The spin of four strongly repelling electrons on a seven-site cluster with 13 bonds

The seven sites have one orbital each, and the 13 bonds are 1–2–3–4–5, 1–4, 1–5, 1–6, 1–7, 2–4, 2–5, 3–5, 4–6 and 4–7. The Hamiltonian is H = −t Σ hᵢⱼ + U Σ nᵢ↑nᵢ↓, where hᵢⱼ = Σσ (c†ᵢσ cⱼσ + h.c.) hops along a bond. Here t = 1, so energies are in units of t.

This finite Hubbard model holds four electrons, and E(S) is its lowest energy with total spin S. Which spin does the ground state have at large U, and from which U on can that be proved?

Each U that suffices for the proof is rounded up, as are bounds marked ≤. Ratios come from the printed numbers.

The one-electron levels are −4.0764, −1.0569, 0, 0.4129, 1, 1.5646 and 2.1558. The fully polarized state fills the lowest four, for an energy of −4.7204 at any U. Let T be the hopping, P project on states with no doubly occupied site, and Q = 1 − P. At U = ∞ only PTP is left.

S | multiplets in P | in Q | lowest of T | lowest of PTP
0 | 70 | 126 | −10.2666 | −6.5371
1 | 105 | 105 | −9.2097 | −6.3749
2 | 35 | 0 | −4.7204 | −4.7204

The singlet wins at U = ∞, and since that state feels no repulsion, its energy E* ≈ −6.5371 is an upper bound at every U. For another spin, let γ be the height of PTP above E*, and κ the depth of T below E*, so that Q(H − E*)Q ≥ U − κ. With B = QTP, the Schur complement shows that this spin lies above E* once U > κ + ‖B(PTP − E*)⁻¹B†‖, and more crudely once U > κ + ‖B‖²/γ. For S = 1 the crude value is about 2.6726 + 19.33/0.1622. Keeping all of QHQ gives the exact U at which the spin passes E*. Each value is rounded up and verified (0.03 s in all), and covers every larger U. S = 2 has no states in Q, and stays above E*.

S | κ | γ | ‖B‖² | U that suffices: crude | with the resolvent | with all of QHQ
1 | 2.6726 | 0.1622 | 19.33 | 122 | 110 | 103

So the ground state is a singlet for every U ≥ 103. The crude test asks for 1.18 times that, and the resolvent for 1.07 times. The singlet's own energy is lower at finite U, and an upper bound found at one U holds for all smaller U. Using it in place of E* extends the proof a step at a time.

from U | E(0) ≤ | first other spin to reach it | proved down to U
103 | −6.7185 | 1 | 46
46 | −6.9257 | 1 | 27
27 | −7.1626 | 1 | 17.4
17.4 | −7.4381 | 1 | 11.5
11.5 | −7.7668 | 1 | 7.41
7.41 | −8.1728 | 1 | 4.31
4.31 | −8.6997 | 1 | 1.74
1.74 | −9.4461 | none | 0

Together these prove S = 0 for all U ≥ 0. Uncertified values of E(S) − E*, for the spins that depend on U, are:

U | S = 0 | S = 1
5 | −2.020 | −1.528
10 | −1.354 | −1.002
20 | −0.805 | −0.542
50 | −0.360 | −0.156
100 | −0.187 | −0.003
200 | −0.095 | 0.078
500 | −0.038 | 0.128

Other electron numbers N < 7 go the same way. Near ties at U = ∞ are left undecided.

N | E* | other S | κ | γ | ‖B‖² | U with the resolvent | with all of QHQ
2 | −6.5155 (S = 0) | 1 | −1.3822 | 1.3822 | 0.00 | 0 | 0
3 | −6.7188 (S = 1/2) | 3/2 | −1.5855 | 1.5855 | 0.00 | 0 | 0
5 | −5.0536 (S = 1/2) | 3/2 | 3.7432 | 0.0665 | 19.59 | 277 | 270
5 | the same | 5/2 | −1.3332 | 1.3332 | 0.00 | 0 | 0
6 | −2.864 (S = 0 or 1, within 0.01) | – | – | – | – | – | –